A Landau-level droplet of six bosons at L = 10 with Gaussian repulsion: bounds from smaller clusters

Six bosons in the plane are restricted to one Landau level, with orbitals of angular momentum 0, 1, 2, … and total angular momentum L = 10, which leaves 35 states. A pair of relative angular momentum m (even) has the energy V_m = (1/2)^m, as for a Gaussian potential in the lowest level. Bound the least interaction energy E.

After allowing for any numerical error, bounds are rounded outwards (lower ones down, upper ones up), the certificate's constant down, and the first term of each S(x) up. Gaps come from the printed numbers.

The energy is Σ V_m n_m, where n_m ≥ 0 is the mean number of pairs with that m, so conditions on the n_m bound it from below. The m of the 15 pairs sum to 6/2 times the part of L that isn't in the centre of mass, so Σ m n_m ≤ 6·10/2 = 30, a mean m ≤ 2. The optimum, on the convex hull of V_m, is n₂ = 15, with V₂ = 0.25, so E ≥ 15·0.25 → 3.75.

The guiding-centre structure factor at wave number √x is a mean square. Averaged over directions, that says S(x) = 3 exp(x/2) + Σ n_m L_m(x) ≥ 0, with Laguerre's L_m. With the first term rounded up, that optimum has S(1.5) ≈ 6.36 + 15·(−0.875) ≈ −6.8. Imposing it at 19 points up to x = 5 gives 5.29, at n₀ ≈ 2.75, n₂ ≈ 9.50 and n₄ ≈ 2.75 (rounded afterwards). The rounded certificate is V_m ≥ 0.7713 − 0.1607 m + 0.2286 L_m(1.5) for m = 0, 2, …, 10, so E ≥ 15·0.7713 − 0.1607·30 − 0.2286·6.36 ≥ 5.29.

Clusters give another bound. Let e_k(M) be the least energy of k particles with angular momentum M. Any k of the six have the same energy per pair as the whole, and a mean internal M ≤ 10(k − 1)/5, so the lower convex hull of e_k over all M ≤ 10 bounds that energy. Only M near the mean are listed, but the hull also takes in the others, bounded by diagonalization or by the hull for k − 1.
k = 3, mean M ≤ 4: for M = 0 to 9, e₃ ≥ 3, 3, 1.875, 1.3125, 1.3125, 1.1367, 0.5093, 0.5093, 0.4545, 0.2174. The one internal state at M = 3 has (3 V₀ + 9 V₂)/4. The hull rests on M = 3 and 6, so E ≥ (15/3)·[(2/3)·1.3125 + (1/3)·0.5093] ≥ 5.22.
k = 4, mean M ≤ 6: for M = 1 to 10, e₄ ≥ 5.9999, 4.5, 3.75, 3, 2.9999, 2.3179, 2.1029, 1.6146, 1.6146, 1.5104. The hull rests on M = 4 and 8, so E ≥ (15/6)·[(1/2)·3 + (1/2)·1.6146] ≥ 5.76.
k = 5, mean M ≤ 8: for M = 3 to 10, e₅ ≥ 7.1875, 6.25, 5.3125, 5.1561, 4.7401, 3.9167, 3.6847, 3.2006. The hull rests on M = 8, so E ≥ (15/10)·3.9167 ≥ 5.87.

From above, the best single configuration, in the orbitals 1⁵ 5¹ (exponents are occupations), has n₀, n₂, …, n₁₀ ≈ 5.94, 6.56, 1.56, 0.94, 0, 0 and, from all its unrounded n_m, E ≤ 7.70. Diagonalization gives 3.92, 8.07, 2.17, 0.79, 0.06, 0.001 and E ≤ 6.09.
bound | largest matrix | E ≥ | gap/6.09 | time
pairs | 1 | 3.75 | 38% | –
pairs and S(x) | 1 | 5.29 | 13% | 1 ms
k = 3 | 12 | 5.22 | 14% | 8 ms
k = 4 | 23 | 5.76 | 5.4% | 8 ms
k = 5 | 30 | 5.87 | 3.6% | 6 ms

For L = 7 to 12, the best of these methods, rerun at each L, put E in [7.71, 8.26], [6.99, 7.32], [6.43, 6.69], [5.87, 6.09], [5.44, 5.89], [5.01, 5.19]. So it falls strictly on reaching L = 8, 9, 10 and 12, where the lowest state can't be a centre-of-mass excitation.